Quantum energy of scalar vibrations on the triangle-centred kagome lattice at T = 1/4

The infinite triangle-centred kagome lattice has sites A to E in each cell (r₁,r₂). The bonds are A–B, A–C(−1,0), A–E(0,−1), B–C, B–C(−1,0), B–D, B–E, B–E(0,−1), C–D, C–E, C–E(1,−1), D–E and their translates, where a bare letter means cell 0. Each site has one displacement u, with mass 1. Bonds have energy ½κ(u − u′)², with κ = 1 on every bond. With ħ and Boltzmann's constant 1, bound W, the excess of the quantum over the classical mean energy per mode.

Bounds are rounded outwards (lower ones down, upper ones up), and the gaps between them come from the printed numbers.

W is the mean of g = T(y coth y − 1), y = 2√x, over the eigenvalues x = ω² of D, the matrix of force constants. As a sum of 2Tx/(x + ν²) over Matsubara frequencies ν, g(x) has derivatives of alternating sign. The absolute entries of D map the site weights (1, 2, 2, 1, 2) to (9, 22, 22, 9, 22), at most 11 times as much, so x ≤ 11.

Summing the squares in a row of Dᵏ gives the diagonal of D²ᵏ.
At A and D, D²: 3² + 3×1² = 12; D⁴: 12² + 3×7² + 9×1² = 300; D⁶: 57² + 3×43² + 6×11² + 3×8² + 18×1² = 9732.
At B, C and E, D²: 6² + 6×1² = 42; D⁴: 42² + 4×10² + 2×7² + 12×1² = 2274; D⁶: 306² + 4×88² + 2×43² + 8×14² + 4×11² + 2×2² + 20×1² = 130390.

For k = 0, 1, …, the moments mₖ = ⟨xᵏ⟩ begin 1, 24/5, 30, 1032/5, 7422/5, 54744/5, 410634/5, 3118104/5. The means of (11 − x)xᵏ begin 31/5, 114/5, 618/5, 786, 26898/5, 38310.

A Gauss, Radau or Lobatto rule replaces the spectrum by a few weighted nodes with the same moments up to order K, fixing none, one or both ends of x's range as nodes. The others are the roots of a polynomial that is orthogonal under the weight which vanishes at those ends. The rule integrates a Hermite interpolant of g, whose remainder has one sign, so rules with a node at 0 give lower bounds and the others upper bounds.
K = 1: Lobatto gives (31/55) g(0) + (24/55) g(11), so W ≥ 0.614.
   Gauss gives g(24/5), so W ≤ 0.846.
K = 2: Radau gives (29/125) g(0) + (96/125) g(25/4), so W ≥ 0.768.
   Radau gives (961/1135) g(114/31) + (174/1135) g(11) ≈ 0.601 + 0.216, so W ≤ 0.817.
K = 3: Lobatto gives 0.1813 g(0) + 0.7539 g(103/19) + (189/2915) g(11) ≈ 0 + 0.689 + 0.091, so W ≥ 0.780.
   Gauss, from the roots of 29x² − 260x + 378, gives 0.4403 g(1.826) + 0.5597 g(7.140) ≈ 0.190 + 0.608, so W ≤ 0.798.
K = 4: Radau, from the roots of 7x² − 72x + 149, gives (67/745) g(0) + 0.4287 g((36 − √253)/7) + 0.4814 g((36 + √253)/7) ≈ 0 + 0.2568 + 0.5351, so W ≥ 0.7919.
   Radau, from the roots of 1027x² − 8563x + 11016, gives 0.3922 g(1.589) + 0.5902 g(6.748) + 0.01761 g(11) ≈ 0.1524 + 0.6191 + 0.0248, so W ≤ 0.7963.
K = 5: Lobatto, from the roots of 17x² − 164x + 303, gives (401/5555) g(0) + 0.40014 g((82 − 11√13)/17) + 0.5206 g((82 + 11√13)/17) + (54/7645) g(11) ≈ 0 + 0.2169 + 0.5662 + 0.0099, so W ≥ 0.7930.
   Gauss, from the roots of 67x³ − 888x² + 3209x − 2592, gives 0.2756 g(1.132) + 0.33176 g(4.4606) + 0.392658 g(7.66107) ≈ 0.08193 + 0.26755 + 0.44526, so W ≤ 0.7948.
K = 6: Radau, from the roots of 216x³ − 3229x² + 14112x − 16151, gives 0.04340 g(0) + 0.31742 g(1.7895) + 0.30887 g(5.3512) + 0.33031 g(7.8083) ≈ 0 + 0.13498 + 0.28010 + 0.37893, so W ≥ 0.79401.
   Radau, from the roots of 64962x³ − 807263x² + 2663429x − 1936872, gives 0.24304 g(1.0127) + 0.31470 g(3.9380) + 0.43992 g(7.4759) + 0.0023444 g(11) ≈ 0.06598 + 0.23380 + 0.49146 + 0.00330, so W ≤ 0.79454.

Gaps are relative to the last row's midpoint, W ≈ 0.794, and some odd K are skipped.
K | W ≥ | W ≤ | gap/W
6 | 0.79401 | 0.79454 | 0.067%
7 | 0.79408 | 0.79427 | 0.024%
8 | 0.794198 | 0.794250 | 0.0065%
10 | 0.7942203 | 0.7942273 | 0.00088%
12 | 0.79422235 | 0.79422291 | 7.1×10⁻⁵%
These rules and 20 exact moments took 0.1 s. The Wigner–Kirkwood series begins 8/5 − 8/3 + 11008/1575 − 158336/7875 ≈ −14.18, with growing terms. Over a range of T, K = 8 gives:
T | W ≥ | W ≤
1 | 0.364123 | 0.364124
1/2 | 0.594695 | 0.594696
1/4 | 0.794198 | 0.794250
1/8 | 0.91283 | 0.91378
1/16 | 0.9736 | 0.9761

Taking diagonal elements on A alone, with moments 1, 3, 12, 57, 300, 1677, …, bounds its kinetic energy per coordinate: 0.41706713 ≤ ⟨p²/2m⟩ ≤ 0.41706733, where classically it is 1/8.